A one-dimensional cluster A₃B with contact forces

The real line holds three bosons A of mass 2 and one particle B of mass 3. H = Σpᵢ²/2mᵢ + Σgᵢⱼδ(xᵢ − xⱼ) over six pairs (ħ = 1), where g(AA) = −4 and g(AB) = −1. Is A₃B stable, and where is the bottom E of its spectrum?

Decimal bounds, including those on the margin of stability, are rounded outwards (lower ones down, upper ones up). Percentages come from the printed bounds.

A pair of reduced mass μ has the cusp exp(−κ|x|), with κ = −μg: κ(AA) = 4 × 1 = 4 and κ(AB) = 1 × 6/5 = 6/5. So A₂ is bound at −½ × 4 × 4 = −8 and AB is bound at −½ × 6/5 × 1 = −3/5.

Hall–Post: the internal kinetic energy is the sum of the pairs' relative ones with weights (mᵢ + mⱼ)/9, and each weight divides that pair's energy. That gives E ≥ −3 × 8/(4/9) − 3 × (3/5)/(5/9) = −1431/25 = −57.2400.

Barta: E is at least the least Hψ/ψ of any positive ψ. The product ψ of the six cusps cancels every δ, and decays in each gap at the rate a = Σκ of the pairs spanning it. With vᵢ = −∂ᵢ ln ψ/mᵢ, the two orderings up to reflection have
ordering | a | v | Hψ/ψ = −Σ½mv² | probability
AAAB | 46/5, 52/5, 18/5 | −23/5, −3/5, 17/5, 6/5 | −529/25 − 9/25 − 289/25 − 54/25 = −881/25 | 23/32
AABA | 46/5, 52/5, 46/5 | −23/5, −3/5, 2/5, 23/5 | −529/25 − 9/25 − 6/25 − 529/25 = −1073/25 | 9/32
The least value, in AABA, proves E ≥ −1073/25 = −42.9200. The probabilities go as 1/Πa, and averaging gives E ≤ −187/5 = −37.4000.

The v need not be a gradient. Squaring ∂ᵢ + mᵢvᵢ proves E ≥ −max Σ½mv² whenever the separation speeds of two neighbours, before and after their exchange, add up to at least −2g: 8 for AA and 2 for AB. The optimum rounds to this, with v reversed and negated in mirror images.
ordering | v | Σ½mv²
AAAB | −4.8, −0.8, 3.2, 1.59 | 37.71215
AABA | −4.47, −0.47, 0.53, 4.14 | 37.76275
In AAAB, for instance, AA has 2 × 4 = 8 and AB has −1.61 + 3.61 = 2 with AABA. Hence E ≥ −37.76275.

For an upper bound, let the rate in a gap depend freely on the two groups that it separates: a = 9.2 for A–A₂B, 4.5 for B–A₃ and 10.7 for A₂–AB.
ordering | probability | v | Σ½mv² | contacts Σga
AAAB | 0.6715 | −4.6, −0.75, 3.1, 1.5 | 34.71 | −36.8 − 42.8 − 4.5 = −84.1
AABA | 0.3285 | −4.6, −0.75, 0.5, 4.6 | 43.26 | −36.8 − 10.7 − 9.2 = −56.7
The unrounded entries give E ≤ −37.5841, and sums of 3, 8 and 24 such functions, with identical particles told apart and then symmetrized, give −37.6195, −37.6492 and −37.6559 (1.2 s).

Against E ≤ −37.6559, relative gaps are 52% for Hall–Post, 14% for Barta and 0.20% for the unrounded v, whose bound is −37.7307 (10 ms). Uncertified, the optimum's multipliers (and the trial state) give probability 0.634 (0.654) to AAAB and 0.366 (0.346) to AABA, while ⟨δ⟩ is 5.48 (5.47) for AA and 3.23 (3.20) for AB.

The same bound on the fragments gives thresholds of −32 for B + A₃, at least −10.5020 for A + A₂B and −43/5 for A₂ + AB. So A₃B is stable, by at least 5.6559 and at most 5.7307, against B + A₃.